Heat-bath dynamics of sequences of 4 letters with forbidden neighbours

Each site of an infinite chain holds one of a, b, c, d. There may be no string cc, db or dd. All allowed configurations have equal weight. At rate 1 each site is redrawn given all the others. Bound the generator's gap Δ in equilibrium.

All bounds are rounded outwards (lower ones down, upper ones up). The percentage width comes from the printed bounds, as does the percentage after “at least”, which is rounded down.

Minus the generator is H = Σhᵢ, with projectors hᵢ = 1 − (conditional average over site i). In each context, with a dot for that site, the odds of a:b:c:d are
1:1:1:1 in a·a b·a
1:1:1:0 in a·b a·d b·b b·d
1:1:0:1 in a·c b·c c·a c·c
1:1:0:0 in c·b c·d
1:0:1:0 in d·a d·b d·d
Elsewhere its value is forced.
The moves connect all fillings of 2 or more sites, so only constants are invariant.

Path coupling gives Δ ≥ κ if a one-site difference between two copies always heals faster, by κ, than it spreads. The same update rule extends to forbidden configurations, so the copies may pass through those. The difference heals at rate 1, and spreads at the total variation by which it shifts a neighbour's law. When the site beyond is a, b, c, d, that is:
difference | left | right | worst total
a/b | 1/4, 1/4, 1/3, 0 | 0, 0, 0, 0 | 1/3
a/c | 1/4, 1/4, 0, 1/2 | 1/4, 1/3, 0, 1/3 | 5/6
a/d | 1/4, 1/4, 1/3, 0 | 1/2, 1/3, 2/3, 1/3 | 1
b/c | 1/3, 1/3, 1/3, 1/2 | 1/4, 1/3, 0, 1/3 | 5/6
b/d | 0, 0, 0, 0 | 1/2, 1/3, 2/3, 1/3 | 2/3
c/d | 1/3, 1/3, 1/3, 1/2 | 2/3, 1/2, 2/3, 1/2 | 7/6
So κ = 1 − 7/6 = −1/6, which fails.

H² is H plus anticommutators, and only nearby ones can be negative. They obey {hᵢ,hⱼ} ≥ −c(hᵢ + hⱼ), with c the largest canonical correlation below 1 between the two sites, given the rest. The leading cases, one for each nonzero value:
context | joint weights | c²
a··a | [[1,1,1,1], [1,1,1,1], [1,1,0,1], [1,0,1,0]] | 216x² − 48x + 1 = 0, x = (4 + √10)/36
a··b | [[1,1,1,0], [1,1,1,0], [1,1,0,0], [1,0,1,0]] | (36x − 1)(6x − 1) = 0, x = 1/6
c··b | [[1,1,1,0], [1,1,1,0], [0,0,0,0], [1,0,1,0]] | 1/9
c··c | [[1,1,0,1], [1,1,0,1], [0,0,0,0], [1,0,0,0]] | 2/9
d··a | [[1,1,1,1], [0,0,0,0], [1,1,0,1], [0,0,0,0]] | 1/8
So c ≤ 0.472: H² ≥ (1 − 2c)H gives Δ ≥ 0.056.

The transfer matrix on a, b, c, d is [[1,1,1,1], [1,1,1,1], [1,1,0,1], [1,0,1,0]]. From (x + 1)x(x² − 3x − 1) = 0 its top eigenvalue is (3 + √13)/2, with left vector (1, 0.7676, 0.7676, 0.7676) and right (1, 1, 0.7676, 0.5352). Unrounded, these give P(aa) = 0.109, P(ab) = 0.109, P(ac) = 0.0840, P(ad) = 0.0585, P(ba) = 0.0840, P(bb) = 0.0840, P(bc) = 0.0645, P(bd) = 0.0449, P(ca) = 0.0840, P(cb) = 0.0840, P(cd) = 0.0449, P(da) = 0.0840, P(dc) = 0.0645, which add up to 1 before rounding.

Upper bounds. A test function Σₓe^(ikx)uₓ gives Δ ≤ f/S, its Dirichlet form over its variance, per site. Below, [w] is 1 where the string w occurs and 0 elsewhere. For u = [c] − [d] at k = π, f sums probability × rate × |change|² over one direction of each move that contributes: a(c→a)a 0.0331 × 1/4 × 1; a(c→a)b 0.0331 × 1/3 × 1; a(c→a)d 0.0177 × 1/3 × 1; a(c→b)a 0.0331 × 1/4 × 1; a(c→b)b 0.0331 × 1/3 × 1; a(c→b)d 0.0177 × 1/3 × 1; a(d→a)a 0.0331 × 1/4 × 1; a(d→a)c 0.0254 × 1/3 × 1; a(d→b)a 0.0331 × 1/4 × 1; a(d→b)c 0.0254 × 1/3 × 1; a(d→c)a 0.0331 × 1/4 × 4; b(c→a)a 0.0254 × 1/4 × 1; b(c→a)b 0.0254 × 1/3 × 1; b(c→a)d 0.0136 × 1/3 × 1; b(c→b)a 0.0254 × 1/4 × 1; b(c→b)b 0.0254 × 1/3 × 1; b(c→b)d 0.0136 × 1/3 × 1; b(d→a)a 0.0254 × 1/4 × 1; b(d→a)c 0.0195 × 1/3 × 1; b(d→b)a 0.0254 × 1/4 × 1; b(d→b)c 0.0195 × 1/3 × 1; b(d→c)a 0.0254 × 1/4 × 4; c(d→a) 0.0449 × 1/3 × 1; c(d→b) 0.0449 × 1/3 × 1; d(c→a) 0.0645 × 1/2 × 1. S is the Fourier sum of the covariances at all distances, and both come from unrounded values. The best few distinct bounds from each length of string, with k the best multiple of π/2 or π/3 for each u:
u | mean | covariance at distance 0, 1, … | k | S | f | Δ ≤
[c] | 0.213 | 0.168, −0.0453, 0.0132 | π | 0.296 | 0.136 | 0.460
[d] | 0.148 | 0.126, −0.0220, 0.00518 | π | 0.1849 | 0.1038 | 0.562
[b] − [c] | 0.0645 | 0.486, −0.0686, 0.0213 | π | 0.6845 | 0.4085 | 0.597
[c] − [d] | 0.0645 | 0.357, −0.114, 0.0349 | π | 0.684 | 0.269 | 0.394
[da] | 0.0840 | 0.0769, −0.00705, 0.000646 | π | 0.0925 | 0.0931 | 1.01
[dc] | 0.0645 | 0.0603, −0.00415, 0.00175 | π | 0.0738 | 0.0752 | 1.02
Optimizing u on 2, 3, 4, 5 sites (9, 30, 99, 327 parameters, 0.4 s) gives Δ ≤ 0.3692, 0.36360, 0.36347, 0.36347 at k = π.

Lower bounds. Let εₘ be the least nonzero level of m consecutive terms with the worst fixed boundary. Terms more than 1 apart commute, so their products are ≥ 0, and ‖h‖ ≤ 1. Squaring the block and adding its translates, as Knabe did, then gives Δ ≥ (mεₘ − 1)/(m − 1). Gosset and Mozgunov's weights j(m + 1 − j) on the terms give (25/21)(ε₄ − 1/5) at m = 4. A semidefinite program also finds a γ for which H² − γH splits into positive m-term pieces and positive distant products, so Δ ≥ γ.
m | largest matrix | εₘ ≥ | that boundary | Knabe | Gosset–Mozgunov | unknowns in the program | γ | seconds
2 | 13 | 0.5285 | c…c | 0.057 | 0.057 | 41 | 0.250 | 0.09
3 | 43 | 0.4707 | a…a | 0.206 | 0.237 | 604 | 0.3565 | 0.3
4 | 142 | 0.4332 | a…a | 0.244 | 0.277 | 7122 | 0.36319 | 62

So 0.36319 ≤ Δ ≤ 0.36347, a width of 0.077% of the upper bound. The level ε₄ exceeds Δ by at least 19%.